Two-electron density-matrix bounds for trisilane (H₃SiSiH₂SiH₃) with Si1–H3 at 2.5 Å, (6e, 6o)

The model geometry is C2v, with these bond lengths in Å: Si1–Si2, Si2–Si3 2.31; Si1–H1, Si1–H2, Si3–H7, Si3–H8 1.47; Si1–H3, Si3–H6 1.46; Si2–H4, Si2–H5 1.47. Angles: Si3–Si2–Si1 116°, H4–Si2–Si1 109°, H3–Si1–Si2 114°, H1–Si1–Si2 112°. Dihedrals: H1–Si1–Si2–Si3 −59°, Si3–Si2–Si1–H3 180°, H4–Si2–Si1–H3 about −57°. From there Si1–H3 is set to 2.5 Å, the pieces moving rigidly. H is the Coulomb Hamiltonian of 6 electrons in the 6 natural orbitals of a ¹A′ CASSCF/6-31G solution, with 22 inner orbitals (16 a′, 6 a″) kept full. This finite model is defined by its integrals in double precision, and its lower bounds say nothing about the continuum.

Orbitals (Cs labels; main atomic weights):
1 (a′): σ(Si2–Si3); Si2 3p 35%, Si3 3p 31%, Si3 3s 17%
2 (a′): σ(Si3–H6); H6 1s 46%, Si3 3p 42%
3 (a′): σ(Si1–H3); H3 1s 53%, Si1 3p 38%
4 (a′): σ*(Si1–H3); H3 1s 46%, Si1 3p 41%
5 (a′): σ*(Si3–H6); H6 1s 38%, Si3 3p 25%, Si3 3s 23%
6 (a′): σ*(Si2–Si3); Si3 3p 44%, Si2 3p 25%

The determinant Φ with occupations |222000⟩ lies at −871.1419 hartree. E is H's lowest singlet eigenvalue, in millihartree (mEh) from there, and −E will be called the correlation energy. How closely does each positivity condition bound E, and what does it forbid?

Energy bounds are rounded outwards (lower ones down, upper ones up). The gaps and percentages that follow come from the printed numbers, and are rounded down where marked ≥.

⟨H⟩ is linear in the one- and two-electron density matrices (the moments), so its minimum under conditions that every state obeys is a lower bound, here certified in interval arithmetic. The minimizing moments are called the optimum. With annihilators a, occupations n = a†a and their total N, ⟨B†B⟩ ≥ 0 for any linear combination B of monomials aa (D), a†a† (Q) or a†a (G). For aaa (T1) or a†aa (T2), the three-electron terms cancel in ⟨B†B + BB†⟩ ≥ 0. The moments are spin-invariant, and obey the sum rules ⟨X(N − 6)⟩ = ⟨XS_z⟩ = 0 for X = 1 or a†a. So the 6 electrons form 6 singlet and 9 triplet pairs, as do the 6 holes. The 372 distinct moments fill blocks of these sizes.
operators | A′
D, Q, spin 0 | 21
D, Q, spin 1 | 15
G, spin 0 | 36
G, spin 1 | 36
T1, spin 1/2 | 70
T1, spin 3/2 | 20
T2, spin 1/2 | 216
T2, spin 3/2 | 90

H couples Φ by V = 139 mEh to a function with occupations |220200⟩ that lies Δ = 364 above it, so those two alone reach about Δ/2 − √(V² + Δ²/4) = −47. Full CI (175 ¹A′ functions) gives a state Ψ with the leading weights |222000⟩ 0.880, |220200⟩ 0.100, |202020⟩ 0.0064, |022002⟩ 0.0027, |022011⟩ 0.0017, |112002⟩ 0.0013 and occupations 1.984, 1.977, 1.795, 0.205, 0.023, 0.016. Ψ proves E ≤ −70.9274 and is numerically exact, so a lower bound's gap to that is its own slack. Among cheaper upper bounds, CISD (55 functions) gives −67.6, CISDT (120 functions) gives −67.7 and CISDTQ (165 functions) gives −70.901.

In the ladder, Pauli caps each spin orbital at one electron. An eigenvalue is the least value of a condition's mean square over B with coefficients of norm 1, and the last column has those below −10⁻⁵ of the next two conditions, at each optimum.
conditions | E ≥ | gap | gap over −E | seconds | eigenvalues
D | −1662 | 1591.0726 | 2243% | 0.06 | Q −2.0, G −6.0
D+Pauli | −1281 | 1210.0726 | 1706% | 0.06 | Q −0.99, G −3.0
DQ | −170.6 | 99.6726 | 141% | 0.07 | G −0.94, T1 −0.50
DG | −72.634 | 1.7066 | 2.4% | 0.1 | Q −0.020, T1 −0.020
DQG | −71.950 | 1.0226 | 1.4% | 0.2 | T1 −0.0028, T2 −0.0051
DQG+T1 | −71.0554 | 0.1280 | 0.18% | 0.3 | T2 −0.00037
DQG+T2 | −70.9329 | 0.0055 | 0.0078% | 1.5 | –
DQG+T1+T2 | −70.9327 | 0.0053 | 0.0075% | 1.8 | –

D alone lets orbital 3 [σ(Si1–H3)] hold 2.71 electrons, and Pauli closes 24% of the D gap.

The D+Pauli optimum violates Q, for example on orbital 3 [σ(Si1–H3)]. For B = a†₃↑a†₃↓, B†B = (1−n₃↑)(1−n₃↓) = 1 − n₃↑ − n₃↓ + n₃↑n₃↓ has the mean 0.102 in Ψ, but −0.801 in that optimum. In all, Q closes 92% of the D+Pauli gap. Imposing this inequality alone gives E ≥ −1171, or 9.9% of the gain from Q.

The DQ optimum violates G, for example on orbitals 3 [σ(Si1–H3)], 4 [σ*(Si1–H3)] and 5 [σ*(Si3–H6)]. Take B₁ = a†₃↑a₅↓ and B₂ = a†₄↑a₅↓.
rounded mean of | Ψ | DQ
B₁†B₁ = (1−n₃↑)n₅↓ = n₅↓ − n₃↑n₅↓ | 0.001 | −0.008
B₂†B₂ = (1−n₄↑)n₅↓ = n₅↓ − n₄↑n₅↓ | 0.010 | −0.043
B₁†B₂ = −n₅↓a†₄↑a₃↑ | 0.000 | −0.120
The last column's −0.043 for B₂ is already impossible, and the cross term makes it worse. For B = B₁ + B₂, ⟨B†B⟩ = −0.008 − 0.043 − 2×0.120 = −0.291, against 0.011 in Ψ. In all, G closes 99% of the DQ gap. Imposing this 2×2 block alone gives E ≥ −164.9, or 5.8% of the gain from G. All of G on these 3 orbitals gives E ≥ −160.7, or 10% of that gain.

The DG optimum violates Q, for example on orbitals 1 [σ(Si2–Si3)], 2 [σ(Si3–H6)], 3 [σ(Si1–H3)] and 4 [σ*(Si1–H3)]. Take B₁ = a†₁↑a†₂↓ and B₂ = a†₃↓a†₄↑.
rounded mean of | Ψ | DG
B₁†B₁ = (1−n₁↑)(1−n₂↓) = 1 − n₁↑ − n₂↓ + n₁↑n₂↓ | 0.002 | 0.005
B₂†B₂ = (1−n₃↓)(1−n₄↑) = 1 − n₃↓ − n₄↑ + n₃↓n₄↑ | 0.000 | 0.000
B₁†B₂ = a₂↓a₁↑a†₃↓a†₄↑ = a†₃↓a†₄↑a₂↓a₁↑ | 0.000 | −0.007
In the last column B₂ has a mean square of about zero, which by Cauchy–Schwarz leaves no room for such a cross term. For B = B₁ + B₂, ⟨B†B⟩ = 0.005 + 0.000 − 2×0.007 = −0.009, against 0.002 in Ψ. In all, Q closes 40% of the DG gap. Imposing this 2×2 block alone gives E ≥ −72.631, or 0.4% of the gain from Q. All of Q on these 4 orbitals gives E ≥ −72.541, or 14% of that gain.

The DQG optimum violates T1, for example on orbitals 1 [σ(Si2–Si3)], 2 [σ(Si3–H6)] and 5 [σ*(Si3–H6)]. Take B₁ = a₅↑a₁↓a₁↑ and B₂ = a₅↑a₂↑a₁↓ (braces are anticommutators).
rounded mean of | Ψ | DQG
{B₁†, B₁} = n₁↑n₁↓n₅↑ + (1−n₁↑)(1−n₁↓)(1−n₅↑) = 1 − n₁↑ − n₁↓ − n₅↑ + n₁↑n₁↓ + n₁↑n₅↑ + n₁↓n₅↑ | 0.0122 | 0.0107
{B₂†, B₂} = n₁↓n₂↑n₅↑ + (1−n₁↓)(1−n₂↑)(1−n₅↑) | 0.0018 | 0.0007
{B₁†, B₂} = −[n₁↓n₅↑ − (1−n₁↓)(1−n₅↑)]a†₁↑a₂↑ = (1 − n₁↓ − n₅↑)a†₁↑a₂↑ | 0.0042 | 0.0040
In the last column the cross term's size exceeds the Cauchy–Schwarz limit √(0.0107×0.0007) = 0.0027. For B = B₁ − 2B₂, ⟨B†B + BB†⟩ = 0.0107 + 4×0.0007 − 4×0.0040 = −0.0025, against 0.0026 in Ψ. In all, T1 closes 87% of the DQG gap. Imposing this 2×2 block alone gives E ≥ −71.898, or 5.8% of the gain from T1. All of T1 on these 3 orbitals gives E ≥ −71.881, or 7.7% of that gain.

The DQG optimum violates T2, for example on orbitals 1 [σ(Si2–Si3)], 2 [σ(Si3–H6)] and 3 [σ(Si1–H3)]. Take B₁ = a†₂↓a₃↓a₁↑ and B₂ = a†₂↓a₃↓a₂↑.
rounded mean of | Ψ | DQG
{B₁†, B₁} = n₁↑(1−n₂↓)n₃↓ + (1−n₁↑)n₂↓(1−n₃↓) = n₂↓ − n₁↑n₂↓ + n₁↑n₃↓ − n₂↓n₃↓ | 0.0094 | 0.0073
{B₂†, B₂} = n₂↑(1−n₂↓)n₃↓ + (1−n₂↑)n₂↓(1−n₃↓) | 0.0018 | 0.0006
{B₁†, B₂} = [(1−n₂↓)n₃↓ − n₂↓(1−n₃↓)]a†₁↑a₂↑ = −(n₂↓ − n₃↓)a†₁↑a₂↑ | −0.0019 | −0.0034
In the last column the cross term's size exceeds the Cauchy–Schwarz limit √(0.0073×0.0006) = 0.0021. For B = B₁ + 2B₂, ⟨B†B + BB†⟩ = 0.0073 + 4×0.0006 − 4×0.0034 = −0.0039, against 0.0090 in Ψ. In all, T2 closes 99.5% of the DQG gap. Imposing this 2×2 block alone gives E ≥ −71.947, or 0.3% of the gain from T2. All of T2 on these 3 orbitals gives E ≥ −71.915, or 3.4% of that gain.

T2 closes 96% of the DQG+T1 gap. Its eigenvalue −0.00037 at that optimum belongs to B = 0.42 n₄↓a₃↑ − 0.35 n₃↓a₃↑ − 0.32 a†₃↓a₄↓a₄↑ + 0.29 n₄↑a₃↑ + 0.27 n₃↑a₄↑ + …

The optima's moments, here and above, are uncertified. In this selection, n with no arrow counts both spins.
rounded mean of | Ψ | DQG+T1+T2 | DQG+T1 | DQG | DQ
n₁ | 1.984 | 1.984 | 1.984 | 1.982 | 1.659
n₂ | 1.977 | 1.977 | 1.977 | 1.978 | 1.576
n₃ | 1.795 | 1.795 | 1.795 | 1.794 | 1.002
n₄ | 0.205 | 0.205 | 0.206 | 0.206 | 1.001
n₅ | 0.023 | 0.023 | 0.023 | 0.023 | 0.409
n₆ | 0.016 | 0.016 | 0.016 | 0.017 | 0.353
a†₄↑a†₄↓a₃↓a₃↑ | −0.303 | −0.303 | −0.303 | −0.303 | −0.009
a†₅↑a†₅↓a₂↓a₂↑ | −0.084 | −0.084 | −0.084 | −0.083 | −0.069
a†₆↑a†₆↓a₁↓a₁↑ | −0.055 | −0.055 | −0.055 | −0.059 | −0.073

So −70.9327 ≤ E ≤ −70.9274. CISD provably holds at least 67.6/71.950 ≥ 93.9% of the correlation energy by DQG, and 67.6/70.9327 ≥ 95.3% by DQG+T1+T2.